Proving the ground-state spin of a linear bridge between two t₂g² ions as the hopping varies

The cluster has eight orbitals and eight electrons, with model parameters in eV:
- ion A: orbitals xz, yz and xy at ε = −4, with xz raised by 0.5; U = 6, J = 1
- ligand L: orbitals x and y at ε = 0; no interaction
- ion B: orbitals xz, yz and xy at ε = −4, with xz raised by 0.5; U = 6, J = 1
Each atom has Σ εᵢnᵢ + U Σ nᵢ↑nᵢ↓, plus Kanamori's (U − 5J/2)nᵢnⱼ − 2J Sᵢ·Sⱼ + J(c†ᵢ↑c†ᵢ↓cⱼ↓cⱼ↑ + h.c.) for each pair of its orbitals. The hopping −t Σσ (c†ᵢσ cⱼσ + h.c.) has t = 0.9 for A(xz)–L(x), A(yz)–L(y), B(xz)–L(x) and B(yz)–L(y).

Let H(λ) be this Hamiltonian with every hopping multiplied by λ. E(S) is the finite model's lowest energy with eight electrons and total spin S. Which spin is lowest at each point of 1.2 ≤ λ ≤ 2?

Lower bounds are rounded down, intervals where the spin is proved are rounded inwards, and those that contain a crossing outwards. Percentages come from the printed intervals.

Values on a grid prove nothing in between, but each E is a minimum of functions linear in λ, and so is concave. It therefore lies above the chord through any two lower bounds, between their points, and below the straight line ⟨H(λ)⟩ of any one trial state, whose slope is that state's hopping energy per unit λ. The lower bounds below come from verified Cholesky factorizations (the numbers of multiplets are 1764 for S = 0 and 720 for S = 2; 15 s in all), and the lines from the lowest state at each point, rounded upwards.

λ | E(0) ≥ | line above E(0) | E(2) ≥ | line above E(2) | other spins ≥
1.2 | −11.6006 | −8.808 − 2.327λ | −11.5572 | −8.9031 − 2.2116λ | −11.5864
1.34 | −11.9376 | −8.6062 − 2.486λ | −11.9195 | −7.589 − 3.2316λ | −11.9177
1.4 | −12.0887 | −8.518 − 2.5504λ | −12.1157 | −7.4863 − 3.3066λ | −12.0659
2 | −13.7933 | −7.5744 − 3.1094λ | −14.2726 | −6.6192 − 3.8266λ | −13.8321

The lines above E(2) from λ = 1.4 and 2 meet at λ ≈ 1.6675, at a height of −13.0001. The nearest rival chord, under the other spins, is at −12.8533 there and clears both ends too, so S = 2 on that whole interval. Between λ = 1.34 and 1.4, the chord under E(2) minus the line −8.6062 − 2.486λ above E(0) goes from 0.01794 to −0.0291, which gives S = 0 from 1.34 up to 1.3628. Between λ = 1.4 and 1.34, the chord under E(0) minus the line −7.4863 − 3.3066λ above E(2) goes from 0.02684 to −0.020456, which gives S = 2 from 1.4 down to 1.366. The points were chosen one at a time, each near the middle of a long stretch that was still open. Using every interval's chords and the lines from its two ends, they decide this much:

point added | proved | share of the range left open
1.2 and 2 | S = 0 on (1.2, 1.229); S = 2 on (1.569, 2) | 43%
1.4 | S = 0 on (1.2, 1.292); S = 2 on (1.37, 2) | 9.8%
1.34 | S = 0 on (1.2, 1.3628); S = 2 on (1.3656, 2) | 0.35%

The singlet and the quintet cross somewhere in 1.3628 ≤ λ ≤ 1.3656. At λ = 1.34 their lines' slopes are −2.486 and −3.2316, so raising λ favours the quintet.